Energy bounds for the spin-1 Heisenberg–Ising chain with nickel-mean bonds

An infinite chain has spins Sₙ of length 1 (ħ = 1). A bond of type A adds 0.5 Sₙ·Sₙ₊₁ to H, and one of type B adds SᶻₙSᶻₙ₊₁. The letters are those of the infinite word that A → ABBB, B → A generates. Bound the ground-state energy per site, e.

Bounds are rounded outwards (lower ones down, upper ones up). Gaps come from the printed bounds.

The word begins ABBBAAAABBBABBBABBBABBBA. The letter counts transform by [[1, 1], [3, 0]], with leading eigenvalue (1 + √13)/2, so A and B have frequencies (−1 + √13)/6 and (7 − √13)/6. Counting longer words in the substituted ones gives theirs likewise. Share each term equally among the windows of three spins that hold it. H is the sum of the windows' operators, so e is at least the mean of their lowest levels.

bonds | frequency | operator | lowest level
AA | (−5 + 2√13)/9 | 0.25 S₁·S₂ + 0.25 S₂·S₃ | −0.75
AB | (7 − √13)/18 | 0.25 S₁·S₂ + 0.5 Sᶻ₂Sᶻ₃ | −0.83085
BA | (7 − √13)/18 | 0.5 Sᶻ₁Sᶻ₂ + 0.25 S₂·S₃ | −0.83085
BB | (7 − √13)/9 | 0.5 Sᶻ₁Sᶻ₂ + 0.5 Sᶻ₂Sᶻ₃ | −1

So e ≥ −0.8748.

On four spins equal shares give −0.8718. Shares may depend on the word, if they still add up along the chain. These optimized and rounded ones do better:

bonds | frequency | operator | lowest level
AAA | (−10 + 4√13)/27 | 0.1 S₁·S₂ + 0.3 S₂·S₃ + 0.1 S₃·S₄ | −0.7585
AAB | (−5 + 2√13)/27 | 0.1 S₁·S₂ + 0.4 S₂·S₃ + Sᶻ₃Sᶻ₄ | −1.6252
ABB | (7 − √13)/18 | 0 | 0
BAA | (−5 + 2√13)/27 | Sᶻ₁Sᶻ₂ + 0.4 S₂·S₃ + 0.1 S₃·S₄ | −1.6252
BAB | (31 − 7√13)/54 | Sᶻ₁Sᶻ₂ + 0.5 S₂·S₃ + Sᶻ₃Sᶻ₄ | −2.5985
BBA | (7 − √13)/18 | 0 | 0
BBB | (7 − √13)/18 | Sᶻ₂Sᶻ₃ | −1

So e ≥ −0.8563.

On five spins equal shares give −0.8601. These optimized and rounded ones do better:

bonds | frequency | operator | lowest level
AAAA | (−5 + 2√13)/27 | 0.1 S₁·S₂ + 0.15 S₂·S₃ + 0.15 S₃·S₄ + 0.1 S₄·S₅ | −0.7198
AAAB | (−5 + 2√13)/27 | 0.1 S₁·S₂ + 0.25 S₂·S₃ + 0.4 S₃·S₄ + Sᶻ₄Sᶻ₅ | −1.9612
AABB | (−5 + 2√13)/27 | 0.25 Sᶻ₄Sᶻ₅ | −0.25
ABBB | (7 − √13)/18 | 0.25 Sᶻ₃Sᶻ₄ | −0.25
BAAA | (−5 + 2√13)/27 | Sᶻ₁Sᶻ₂ + 0.4 S₂·S₃ + 0.25 S₃·S₄ + 0.1 S₄·S₅ | −1.9612
BABB | (31 − 7√13)/54 | 0.5 Sᶻ₁Sᶻ₂ + 0.25 S₂·S₃ + 0.5 Sᶻ₃Sᶻ₄ + 0.25 Sᶻ₄Sᶻ₅ | −1.5493
BBAA | (−5 + 2√13)/27 | 0.25 Sᶻ₁Sᶻ₂ | −0.25
BBAB | (31 − 7√13)/54 | 0.25 Sᶻ₁Sᶻ₂ + 0.5 Sᶻ₂Sᶻ₃ + 0.25 S₃·S₄ + 0.5 Sᶻ₄Sᶻ₅ | −1.5493
BBBA | (7 − √13)/18 | 0.25 Sᶻ₂Sᶻ₃ | −0.25

So e ≥ −0.8460.

From above, cut the chain into blocks in symmetrized ground states, so that cut bonds average to zero. For example, open blocks have ground energies −1.000 for A, −1.000 for B, −2.323 for AAA, −2.369 for AAB, −2.662 for ABB, −2.599 for BAB and −3.000 for BBB. Optimized cuts give e ≤ −0.499 for blocks of up to 2 spins, −0.688 for 4, −0.726 for 6, −0.768 for 8 and −0.776 for 10. With up to six, the main blocks are BBB (28% of the spins), BBBAA (21%) and AABBB (19%). After 8 substitutions A and B become blocks of 1159 and 508 spins that tile the chain with the frequencies of A and B. On them, matrix-product states of bond dimension 16 have energies of at most −974.42 and −428.16, so the mean energy over the mean length gives e ≤ −0.8415.

In the optimized lower bounds below, each window may pass to the next any operator on their common spins, which can beat the shares printed above. A gap is the distance to −0.8415, as a fraction of |e| ≈ 0.8415.

spins | words | equal shares | gap | optimized | gap | time
3 | 4 | −0.8748 | 4.0% | −0.865 | 2.8% | 0.3 s
4 | 7 | −0.8718 | 3.6% | −0.855 | 1.6% | 1 s
5 | 9 | −0.8601 | 2.2% | −0.8457 | 0.50% | 16 s

Hence −0.8457 ≤ e ≤ −0.8415. The lower bound comes from the optimized windows of five spins in this table, by a separate certificate that is not printed.